# Bounds from the two-particle reduced Hamiltonian: 8 electrons in 6 orbitals of ethanethiol with its C2–S bond stretched to 2.10 Å

Ethanethiol (C₂H₆S, SMILES CCS, with its heavy atoms numbered from the left), with its C2–S bond stretched from 1.83 to 2.10 Å. Bond lengths in Å: C2–H7 1.09. We keep 8 electrons in 6 localized RHF/def2-SVP orbitals, and freeze the other 26. Filled in the mean field: 1 = σ(C2–H7), 2 = sp(S), 3 = σ(C2–S), 4 = p(S). Empty: 5 = σ*(C2–S), 6 = σ*(C2–H7). Only the repulsion integrals that round to at least 20 millihartree in size are kept, and the mean field of the others is included in h.

H = Σ h_pq E_pq + ½ Σ (pq|rs) (E_pq E_rs − δ_qr E_ps), where E_pq = a†_p↑ a_q↑ + a†_p↓ a_q↓. It is defined by these rounded integrals, in units of 5 millihartree, with h_pq = h_qp and (pq|rs) = (qp|rs) = (rs|pq). Any others are zero.
h11 = −586, h22 = −634, h33 = −632, h44 = −558, h55 = −534, h66 = −405, h12 = −3, h13 = −20, h15 = −10, h16 = −34, h23 = −37, h25 = 32, h35 = 21, h36 = −9, h56 = −3
(11|11) = 141, (11|22) = 41, (11|33) = 70, (11|44) = 42, (11|55) = 79, (11|66) = 127, (22|22) = 114, (22|33) = 71, (22|44) = 91, (22|55) = 69, (22|66) = 40, (33|33) = 103, (33|44) = 73, (33|55) = 94, (33|66) = 70, (44|44) = 94, (44|55) = 68, (44|66) = 41, (55|55) = 97, (55|66) = 79, (66|66) = 126
(15|15) = 4, (16|16) = 30, (23|23) = 6, (24|24) = 17, (25|25) = 8, (34|34) = 4, (35|35) = 26, (56|56) = 4
(11|25) = −6, (11|35) = 23, (11|36) = 5, (22|35) = −20, (33|13) = 4, (33|15) = 5, (33|16) = 13, (33|23) = 8, (33|25) = −10, (44|16) = 4, (44|35) = −17, (55|15) = 4, (55|16) = 18, (55|23) = 4, (55|25) = −7, (55|35) = 12, (66|25) = −6, (66|35) = 24, (66|36) = 4
(15|56) = 4, (16|35) = 9, (23|25) = −6

Proved bounds are rounded outwards, and the gaps between them come from the printed numbers. Means, estimates and other approximate numbers below are rounded one at a time, so a list of them can miss its exact total in the last digit, and one that shows as zero may just be small. The bounds and gains that are used to compare choices come from unrounded coefficients, so a proof with rounded ones can differ from them. Choices that are combined are tuned again together, so their gains do not simply add.

The aim is to bound the lowest energy E of 8 electrons from below, with a proof that diagonalizes only a two-particle matrix.

## A trial state

H is small enough to diagonalize numerically, so we use the ground state and its energy to choose a short trial state, allowing up to nine configurations and 36 determinants in all. For an upper bound, mix these configurations, where |2↑↓220⟩ means a†_1↑ a†_1↓ a†_2↑ a†_3↓ a†_4↑ a†_4↓ a†_5↑ a†_5↓ acting on the vacuum, and so on:
φ1 = |222200⟩
φ2 = |220220⟩
φ3 = |022202⟩
φ4 = |↑2↑2↓↓⟩ − |↑2↓2↑↓⟩ − |↓2↑2↓↑⟩ + |↓2↓2↑↑⟩
φ5 = |202220⟩
φ6 = |2↑↓220⟩ − |2↓↑220⟩
The determinant |222200⟩ has the energy −2·586 − 2·634 − 2·632 − 2·558 + 141 + 114 + 103 + 94 + 4·41 + 4·70 + 4·42 + 4·71 + 4·91 + 4·73 − 2·6 − 2·17 − 2·4 = −2870. By the Slater–Condon rules, the lower triangle of ⟨φi|H + 2870|φj⟩ is
φ1: 0
φ2: 26, 194
φ3: 30, 0, 339
φ4: 36, 36, 36, 1240
φ5: 8, 6, 0, 0, 321
φ6: 0, −58, 0, 0, −42, 452
Take ψ = 50 φ1 − 6 φ2 − 4 φ3 − φ4 − φ5 − φ6. Then ⟨ψ|H + 2870|ψ⟩ = −17567 and ⟨ψ|ψ⟩ = 2559, so E ≤ −2870 − 17567/2559 ≤ −2876.86.

## Putting every pair in the lowest pair state

Each of N particles belongs to N − 1 pairs, so H is the sum over all pairs of M/(N − 1), where M = h(1) + h(2) + (N − 1) v(1, 2) is Coleman's reduced Hamiltonian for two particles, and v is the repulsion. If M's lowest eigenvalue is m, then M − m is a sum of projectors on pair states, each of which contributes the square of an operator that removes a pair. There are N(N − 1)/2 pairs, so E ≥ N m/2.

Write s12 for the singlet pair state of orbitals 1 and 2, t12 for their triplets, and so on. The diagonal of M is 2 h_pp + (N − 1)(pp|pp) for s_pp, and h_pp + h_qq + (N − 1)((pp|qq) ± (pq|pq)) for s_pq and t_pq. All eigenvalues below include the off-diagonal elements too, and were bounded in exact arithmetic.

With N = 8 electrons, the diagonal is
s11 −185, s12 −933, s13 −728, s14 −850, s15 −539, s16 108, s22 −470, s23 −727, s24 −436, s25 −629, s26 −759, s33 −543, s34 −651, s35 −326, s36 −547, s44 −458, s45 −616, s46 −676, s55 −389, s56 −358, s66 72
t12 −933, t13 −728, t14 −850, t15 −595, t16 −312, t23 −811, t24 −674, t25 −741, t26 −759, t34 −707, t35 −690, t36 −547, t45 −616, t46 −676, t56 −414
Its lowest singlet and triplet eigenvalues are at least −952.71 and −953.49, so E ≥ −4·953.49 = −3813.96.

The same can be done with the 4 holes. The completely filled state has the energy −2001. Holes repel each other as electrons do, and their one-particle matrix is minus the Fock matrix of that state, h′_pq = −h_pq − Σ_r (2 (pq|rr) − (pr|rq)):
h′11 = −239, h′22 = −73, h′33 = −191, h′44 = −145, h′55 = −299, h′66 = −401, h′12 = 3, h′13 = 16, h′15 = −4, h′16 = −32, h′23 = 21, h′25 = 19, h′35 = −59, h′36 = −5, h′56 = 3

With N = 4 holes, the diagonal is
s11 −55, s12 −189, s13 −220, s14 −258, s15 −289, s16 −169, s22 196, s23 −33, s24 106, s25 −141, s26 −354, s33 −73, s34 −105, s35 −130, s36 −382, s44 −8, s45 −240, s46 −423, s55 −307, s56 −451, s66 −424
t12 −189, t13 −220, t14 −258, t15 −313, t16 −349, t23 −69, t24 4, t25 −189, t26 −354, t34 −129, t35 −286, t36 −382, t45 −240, t46 −423, t56 −475
Its lowest singlet and triplet eigenvalues are at least −462.12 and −479.85, so E ≥ −2001 − 2·479.85 = −2960.7.

Holes do better, so go on with holes. The bound is still about 83.8 below the upper bound.

## Limits on how the pairs can be distributed

From now on let s12 and t12 also stand for the mean numbers of hole pairs in those states, and n1 for the mean number of holes in orbital 1. Counting pairs gives 3 n1 = 2 s11 + Σ_q (s1q + t1q), over q ≠ 1. The bound lets all 6 pairs sit in one state, which fermions can't do. None of these quantities can be negative:
- 3 − Σ s, summed over all singlet states, which is half the excess of the total spin squared over its least value.
- 1 − n_p + s_pp, 2 − n_p − n_q + 2 s_pq and 6 − 3 n_p − 3 n_q + 2 t_pq, from squaring the operators that add a pair of holes (the D condition).
- n_p − 2 s_pp, n_p + s_pq − t_pq and 3 n_p − 3 s_pq − t_pq, from squaring the operators that flip a spin in p, or move a particle from p to q without or with a spin matrix (the G condition).
Subtracting any positive multiples of them from H only lowers it, and changes only the diagonal of M and a constant. Subtracting x s_pq or x t_pq lowers that element by 3x, and subtracting x n_p lowers each element by x for each of its particles in p.

Optimizing all 103 quantities together shows that they could raise the bound to about −2904.60 (computed, not proved), and we look for a short proof that comes close to that. We add a few quantities at a time, and stop when the rest would close little of the gap to the upper bound.

## Round 1

The bound so far would be reached by about these numbers of pairs, after sharing out any under 0.1 among the rest:
t56 = 6
They imply n ≈ (0.00, 0.00, 0.00, 0.00, 2.00, 2.00), against (0.01, 0.00, 0.03, 0.00, 1.97, 1.99) in ψ. By itself a quantity can help only if it is negative for these numbers, and it can be used most heavily if it is nearly zero in ψ. Each table has a selection of the quantities not yet subtracted. Of those that are clearly negative, it has up to seven that are most negative compared with their effect on M, and any with Σ s. Of those that are clearly positive, it has the one that is smallest in ψ. The last column is what each quantity would add alone, with the best multiples (computed, not proved).

| quantity | for these numbers | in ψ | gain |
| --- | --- | --- | --- |
| 3 − Σ s | 3.00 | 0.00 | 0.0 |
| 1 − n5 + s55 | −1.00 | 0.02 | 26.2 |
| 1 − n6 + s66 | −1.00 | 0.01 | 14.3 |
| 2 − n5 − n6 + 2 s56 | −2.00 | 0.00 | 6.1 |
| n5 + s56 − t56 | −4.00 | 0.01 | 12.1 |
| n6 + s56 − t56 | −4.00 | 0.03 | 12.0 |

Optimizing these together, and leaving out those that add little, leads us to subtract
9.6(3 − Σ s) + 41.6(1 − n5 + s55) + 8.1(n5 + s56 − t56)

This leaves the constant 70.4 to pay, and the diagonal of M becomes
s11 −26.2, s12 −160.2, s13 −191.2, s14 −229.2, s15 −226.7, s16 −140.2, s22 224.8, s23 −4.2, s24 134.8, s25 −78.7, s26 −325.2, s33 −44.2, s34 −76.2, s35 −67.7, s36 −353.2, s44 20.8, s45 −177.7, s46 −394.2, s55 −336, s56 −413, s66 −395.2
t12 −189, t13 −220, t14 −258, t15 −279.5, t16 −349, t23 −69, t24 4, t25 −155.5, t26 −354, t34 −129, t35 −252.5, t36 −382, t45 −206.5, t46 −423, t56 −417.2
Its lowest singlet and triplet eigenvalues are at least −425.52 and −425.52, so E ≥ −2001 − 2·425.52 − 70.4 = −2922.44.

## Round 2

The bound so far would be reached by about these numbers of pairs, after sharing out any under 0.1 among the rest:
s56 = 1.03, s66 = 1.9, t36 = 0.3, t46 = 0.65, t56 = 2.12
They imply n ≈ (0.00, 0.00, 0.10, 0.22, 1.05, 2.63).

| quantity | for these numbers | in ψ | gain |
| --- | --- | --- | --- |
| n4 − 2 s44 | 0.22 | 0.00 | 0.0 |
| n6 − 2 s66 | −1.17 | 0.00 | 6.6 |
| 6 − 3 n1 − 3 n6 + 2 t16 | −1.90 | 0.00 | 14.3 |
| 6 − 3 n2 − 3 n6 + 2 t26 | −1.90 | 0.04 | 12.8 |
| 6 − 3 n3 − 3 n6 + 2 t36 | −1.60 | 0.04 | 7.2 |
| 2 − n4 − n6 + 2 s46 | −0.85 | 0.01 | 3.5 |
| 6 − 3 n4 − 3 n6 + 2 t46 | −1.25 | 0.04 | 4.3 |
| 3 n5 − 3 s56 − t56 | −2.06 | 0.04 | 16.8 |

Optimizing these together with the ones subtracted earlier, and leaving out those that add little, leads us to subtract, in all,
3.7(6 − 3 n1 − 3 n6 + 2 t16) + 14.4(n5 + s56 − t56) + 11.9(3 n5 − 3 s56 − t56)

This leaves the constant 22.2 to pay, and the diagonal of M becomes
s11 −32.8, s12 −177.9, s13 −208.9, s14 −246.9, s15 −328, s16 −146.8, s22 196, s23 −33, s24 106, s25 −191.1, s26 −342.9, s33 −73, s34 −105, s35 −180.1, s36 −370.9, s44 −8, s45 −290.1, s46 −411.9, s55 −407.2, s56 −426.1, s66 −401.8
t12 −177.9, t13 −208.9, t14 −246.9, t15 −352, t16 −349, t23 −69, t24 4, t25 −239.1, t26 −342.9, t34 −129, t35 −336.1, t36 −370.9, t45 −290.1, t46 −411.9, t56 −435.1
Its lowest singlet and triplet eigenvalues are at least −441.14 and −441.17, so E ≥ −2001 − 2·441.17 − 22.2 = −2905.54.

## Where the slack is

As we saw, all the quantities together give about −2904.60. They only change the diagonal of M. The full D, Q and G conditions, whose squares also mix different orbitals, would give about −2877.43 with the same limit on the spin (both computed, not proved).

The lower bound is at most 28.68 below the upper bound. Evaluating each nonnegative part in ψ shows where that slack lies.

| part | slack |
| --- | --- |
| 3.7(6 − 3 n1 − 3 n6 + 2 t16) | 0.00 |
| 14.4(n5 + s56 − t56) | 0.19 |
| 11.9(3 n5 − 3 s56 − t56) | 0.47 |
| the pairs above the lowest eigenvalue of M | 28.01 |
| rounding of the total and of the rows above | 0.01 |

## Result

So −2905.54 ≤ E ≤ −2876.86 is proved for this Hamiltonian. The window is 28.68 wide (about 143 millihartree). Diagonalizing in floating point gives E ≈ −2877.31, which isn't part of the proof.

# The same method for 8 electrons in 6 orbitals of ethanethiol with its C2–S bond stretched to 3.50 Å

Ethanethiol (C₂H₆S, SMILES CCS, with its heavy atoms numbered from the left), with its C2–S bond stretched from 1.83 to 3.50 Å. Bond lengths in Å: C2–H7 1.09. We keep 8 electrons in 6 localized RHF/def2-SVP orbitals, and freeze the other 26. Filled in the mean field: 1 = σ(C2–H7), 2 = s(S), 3 = σ(C2–S), 4 = p(S). Empty: 5 = σ*(C2–S), 6 = σ*(C2–H7). Only the repulsion integrals that round to at least 20 millihartree in size are kept, and the mean field of the others is included in h.

H = Σ h_pq E_pq + ½ Σ (pq|rs) (E_pq E_rs − δ_qr E_ps), where E_pq = a†_p↑ a_q↑ + a†_p↓ a_q↓. It is defined by these rounded integrals, in units of 5 millihartree, with h_pq = h_qp and (pq|rs) = (qp|rs) = (rs|pq). Any others are zero.
h11 = −503, h22 = −600, h33 = −485, h44 = −509, h55 = −439, h66 = −321, h12 = −1, h13 = −2, h16 = −14, h23 = −14, h35 = 40, h36 = −10, h56 = −13
(11|11) = 142, (11|22) = 28, (11|33) = 49, (11|44) = 28, (11|55) = 80, (11|66) = 128, (22|22) = 111, (22|33) = 70, (22|44) = 92, (22|55) = 50, (22|66) = 28, (33|33) = 69, (33|44) = 66, (33|55) = 64, (33|66) = 48, (44|44) = 94, (44|55) = 47, (44|66) = 28, (55|55) = 87, (55|66) = 78, (66|66) = 126
(15|15) = 6, (16|16) = 31, (23|23) = 11, (24|24) = 18, (25|25) = 6, (35|35) = 26, (56|56) = 4
(11|35) = 28, (11|36) = 5, (22|35) = −26, (33|16) = 7, (33|23) = 4, (33|35) = −7, (44|35) = −22, (55|16) = 18, (55|35) = 18, (66|35) = 27, (66|36) = 5
(15|56) = 4, (16|35) = 8, (23|25) = −8

The aim is to bound the lowest energy E of 8 electrons from below, with a proof that diagonalizes only a two-particle matrix.

## A trial state

H is small enough to diagonalize numerically, so we use the ground state and its energy to choose a short trial state, allowing up to nine configurations and 36 determinants in all. For an upper bound, mix these configurations, where |22↑2↓0⟩ means a†_1↑ a†_1↓ a†_2↑ a†_2↓ a†_3↑ a†_4↑ a†_4↓ a†_5↓ acting on the vacuum, and so on:
φ1 = |222200⟩
φ2 = |220220⟩
φ3 = |022202⟩
φ4 = |22↑2↓0⟩ − |22↓2↑0⟩
φ5 = |↑2↑2↓↓⟩ − |↑2↓2↑↓⟩ − |↓2↑2↓↑⟩ + |↓2↓2↑↑⟩
φ6 = |020222⟩
φ7 = |2↑↓220⟩ − |2↓↑220⟩
φ8 = |2202↑↓⟩ − |2202↓↑⟩
φ9 = |↑2022↓⟩ − |↓2022↑⟩
The determinant |222200⟩ has the energy −2·503 − 2·600 − 2·485 − 2·509 + 142 + 111 + 69 + 94 + 4·28 + 4·49 + 4·28 + 4·70 + 4·92 + 4·66 − 2·11 − 2·18 = −2504. By the Slater–Condon rules, the lower triangle of ⟨φi|H + 2504|φj⟩ is
φ1: 0
φ2: 26, 76
φ3: 31, 0, 344
φ4: 2, 52, 0, 100
φ5: 32, 32, 32, 36, 988
φ6: 0, 31, 26, 0, 32, 420
φ7: 0, −28, 0, 0, 0, 0, 354
φ8: 0, −26, 0, 0, 4, 0, 0, 368
φ9: 0, 36, 0, 32, 100, 36, 0, 0, 546
Take ψ = 100 φ1 − 41 φ2 − 9 φ3 + 15 φ4 − 2 φ5 + 3 φ6 − 3 φ7 − 3 φ8 + 2 φ9. Then ⟨ψ|H + 2504|ψ⟩ = −167988 and ⟨ψ|ψ⟩ = 12281, so E ≤ −2504 − 167988/12281 ≤ −2517.67.

## Putting every pair in the lowest pair state

All eigenvalues below include the off-diagonal elements too, and were bounded in exact arithmetic.

With N = 8 electrons, the diagonal is
s11 −12, s12 −907, s13 −645, s14 −816, s15 −340, s16 289, s22 −423, s23 −518, s24 −339, s25 −647, s26 −725, s33 −487, s34 −532, s35 −294, s36 −470, s44 −360, s45 −619, s46 −634, s55 −269, s56 −186, s66 240
t12 −907, t13 −645, t14 −816, t15 −424, t16 −145, t23 −672, t24 −591, t25 −731, t26 −725, t34 −532, t35 −658, t36 −470, t45 −619, t46 −634, t56 −242
Its lowest singlet and triplet eigenvalues are at least −909.32 and −909.45, so E ≥ −4·909.45 = −3637.8.

The same can be done with the 4 holes. The completely filled state has the energy −1753. Holes repel each other as electrons do, and their one-particle matrix is minus the Fock matrix of that state, h′_pq = −h_pq − Σ_r (2 (pq|rr) − (pr|rq)):
h′11 = −228, h′22 = −12, h′33 = −141, h′44 = −89, h′55 = −244, h′66 = −390, h′12 = 1, h′13 = 2, h′16 = −32, h′23 = 10, h′35 = −73, h′36 = −5, h′56 = 13

With N = 4 holes, the diagonal is
s11 −30, s12 −156, s13 −222, s14 −233, s15 −214, s16 −141, s22 309, s23 90, s24 229, s25 −88, s26 −318, s33 −75, s34 −32, s35 −115, s36 −387, s44 104, s45 −192, s46 −395, s55 −227, s56 −388, s66 −402
t12 −156, t13 −222, t14 −233, t15 −250, t16 −327, t23 24, t24 121, t25 −124, t26 −318, t34 −32, t35 −271, t36 −387, t45 −192, t46 −395, t56 −412
Its lowest singlet and triplet eigenvalues are at least −438.15 and −417.96, so E ≥ −1753 − 2·438.15 = −2629.3.

Holes do better, so go on with holes. The bound is still about 111.6 below the upper bound.

## Limits on how the pairs can be distributed

From now on let s12 and t12 also stand for the mean numbers of hole pairs in those states, and n1 for the mean number of holes in orbital 1. Counting pairs gives 3 n1 = 2 s11 + Σ_q (s1q + t1q), over q ≠ 1. None of these quantities can be negative:
- 3 − Σ s, summed over all singlet states, which is half the excess of the total spin squared over its least value.
- 1 − n_p + s_pp, 2 − n_p − n_q + 2 s_pq and 6 − 3 n_p − 3 n_q + 2 t_pq, from squaring the operators that add a pair of holes (the D condition).
- n_p − 2 s_pp, n_p + s_pq − t_pq and 3 n_p − 3 s_pq − t_pq, from squaring the operators that flip a spin in p, or move a particle from p to q without or with a spin matrix (the G condition).
Subtracting x s_pq or x t_pq lowers that element by 3x, and subtracting x n_p lowers each element by x for each of its particles in p.

Optimizing all 103 quantities together shows that they could raise the bound to about −2553.91 (computed, not proved), and we look for a short proof that comes close to that.

## Round 1

The bound so far would be reached by about these numbers of pairs, after sharing out any under 0.1 among the rest:
s11 = 0.22, s36 = 0.32, s56 = 0.7, s66 = 4.76
They imply n ≈ (0.15, 0.00, 0.11, 0.00, 0.23, 3.51), against (0.02, 0.00, 0.32, 0.00, 1.68, 1.98) in ψ. That puts more than two holes in orbital 6. The last column is what each quantity would add alone, with the best multiples (computed, not proved).

| quantity | for these numbers | in ψ | gain |
| --- | --- | --- | --- |
| 3 − Σ s | −3.00 | 0.00 | 20.2 |
| n6 − 2 s66 | −6.01 | 0.00 | 28.8 |
| n1 + s15 − t15 | 0.15 | 0.00 | 0.0 |
| 6 − 3 n1 − 3 n6 + 2 t16 | −4.98 | 0.00 | 40.4 |
| 6 − 3 n2 − 3 n6 + 2 t26 | −4.54 | 0.05 | 38.9 |
| 6 − 3 n3 − 3 n6 + 2 t36 | −4.86 | 0.04 | 30.6 |
| 6 − 3 n4 − 3 n6 + 2 t46 | −4.54 | 0.05 | 29.6 |
| 6 − 3 n5 − 3 n6 + 2 t56 | −5.24 | 0.01 | 19.1 |

Optimizing these together, and leaving out those that add little, leads us to subtract
9.4(6 − 3 n1 − 3 n6 + 2 t16)

This leaves the constant 56.4 to pay, and the diagonal of M becomes
s11 26.4, s12 −127.8, s13 −193.8, s14 −204.8, s15 −185.8, s16 −84.6, s22 309, s23 90, s24 229, s25 −88, s26 −289.8, s33 −75, s34 −32, s35 −115, s36 −358.8, s44 104, s45 −192, s46 −366.8, s55 −227, s56 −359.8, s66 −345.6
t12 −127.8, t13 −193.8, t14 −204.8, t15 −221.8, t16 −327, t23 24, t24 121, t25 −124, t26 −289.8, t34 −32, t35 −271, t36 −358.8, t45 −192, t46 −366.8, t56 −383.8
Its lowest singlet and triplet eigenvalues are at least −389.61 and −389.77, so E ≥ −1753 − 2·389.77 − 56.4 = −2588.94.

## Round 2

The bound so far would be reached by about these numbers of pairs, after sharing out any under 0.1 among the rest:
t13 = 0.11, t36 = 0.51, t56 = 5.38
They imply n ≈ (0.04, 0.00, 0.21, 0.00, 1.79, 1.96).

| quantity | for these numbers | in ψ | gain |
| --- | --- | --- | --- |
| 3 − Σ s | 3.00 | 0.00 | 0.0 |
| 1 − n5 + s55 | −0.79 | 0.14 | 10.6 |
| 1 − n6 + s66 | −0.96 | 0.01 | 28.5 |
| 2 − n3 − n6 + 2 s36 | −0.17 | 0.01 | 0.6 |
| n3 + s36 − t36 | −0.30 | 0.00 | 1.0 |
| 2 − n5 − n6 + 2 s56 | −1.76 | 0.01 | 3.9 |
| n5 + s56 − t56 | −3.59 | 0.02 | 7.7 |
| n6 + s56 − t56 | −3.42 | 0.32 | 7.3 |

Optimizing these together with the ones subtracted earlier, and leaving out those that add little, leads us to subtract, in all,
31.8(1 − n6 + s66) + 29.6(6 − 3 n1 − 3 n6 + 2 t16)

This leaves the constant 209.4 to pay, and the diagonal of M becomes
s11 147.6, s12 −67.2, s13 −133.2, s14 −144.2, s15 −125.2, s16 68.4, s22 309, s23 90, s24 229, s25 −88, s26 −197.4, s33 −75, s34 −32, s35 −115, s36 −266.4, s44 104, s45 −192, s46 −274.4, s55 −227, s56 −267.4, s66 −256.2
t12 −67.2, t13 −133.2, t14 −144.2, t15 −161.2, t16 −295.2, t23 24, t24 121, t25 −124, t26 −197.4, t34 −32, t35 −271, t36 −266.4, t45 −192, t46 −274.4, t56 −291.4
Its lowest singlet and triplet eigenvalues are at least −299.03 and −299.01, so E ≥ −1753 − 2·299.03 − 209.4 = −2560.46.

## Round 3

The bound so far would be reached by about these numbers of pairs, after sharing out any under 0.1 among the rest:
s36 = 0.16, s56 = 1.33, s66 = 1.41, t16 = 1.33, t56 = 1.77
They imply n ≈ (0.44, 0.00, 0.05, 0.00, 1.03, 2.47).

| quantity | for these numbers | in ψ | gain |
| --- | --- | --- | --- |
| 3 − Σ s | 0.10 | 0.00 | 0.0 |
| 2 − n1 − n6 + 2 s16 | −0.91 | 0.01 | 2.6 |
| n1 + s16 − t16 | −0.89 | 0.02 | 2.0 |
| 6 − 3 n2 − 3 n6 + 2 t26 | −1.41 | 0.05 | 1.6 |
| 6 − 3 n3 − 3 n6 + 2 t36 | −1.57 | 0.04 | 3.0 |
| 6 − 3 n4 − 3 n6 + 2 t46 | −1.41 | 0.05 | 1.5 |
| 6 − 3 n5 − 3 n6 + 2 t56 | −0.97 | 0.01 | 0.2 |
| 3 n5 − 3 s56 − t56 | −2.66 | 0.04 | 2.3 |

Optimizing these together with the ones subtracted earlier, and leaving out those that add little, leads us to subtract, in all,
38.5(1 − n6 + s66) + 29.3(6 − 3 n1 − 3 n6 + 2 t16) + 2.8(6 − 3 n3 − 3 n6 + 2 t36) + 2(3 n5 − 3 s56 − t56)

This leaves the constant 231.1 to pay, and the diagonal of M becomes
s11 145.8, s12 −68.1, s13 −125.7, s14 −145.1, s15 −132.1, s16 81.7, s22 309, s23 98.4, s24 229, s25 −94, s26 −183.2, s33 −58.2, s34 −23.6, s35 −112.6, s36 −243.8, s44 104, s45 −198, s46 −260.2, s55 −239, s56 −241.2, s66 −247.9
t12 −68.1, t13 −125.7, t14 −145.1, t15 −168.1, t16 −280.1, t23 32.4, t24 121, t25 −130, t26 −183.2, t34 −23.6, t35 −268.6, t36 −260.6, t45 −198, t46 −260.2, t56 −277.2
Its lowest singlet and triplet eigenvalues are at least −285.2 and −285.2, so E ≥ −1753 − 2·285.2 − 231.1 = −2554.5.

## Where the slack is

As we saw, all the quantities together give about −2553.91. They only change the diagonal of M. The full D, Q and G conditions, whose squares also mix different orbitals, would give about −2518.72 with the same limit on the spin (both computed, not proved).

The lower bound is at most 36.83 below the upper bound.

| part | slack |
| --- | --- |
| 38.5(1 − n6 + s66) | 0.28 |
| 29.3(6 − 3 n1 − 3 n6 + 2 t16) | 0.13 |
| 2.8(6 − 3 n3 − 3 n6 + 2 t36) | 0.12 |
| 2(3 n5 − 3 s56 − t56) | 0.08 |
| the pairs above the lowest eigenvalue of M | 36.21 |
| rounding of the total and of the rows above | 0.01 |

## Result

So −2554.50 ≤ E ≤ −2517.67 is proved for this Hamiltonian. The window is 36.83 wide (about 184 millihartree). Diagonalizing in floating point gives E ≈ −2518.43, which isn't part of the proof.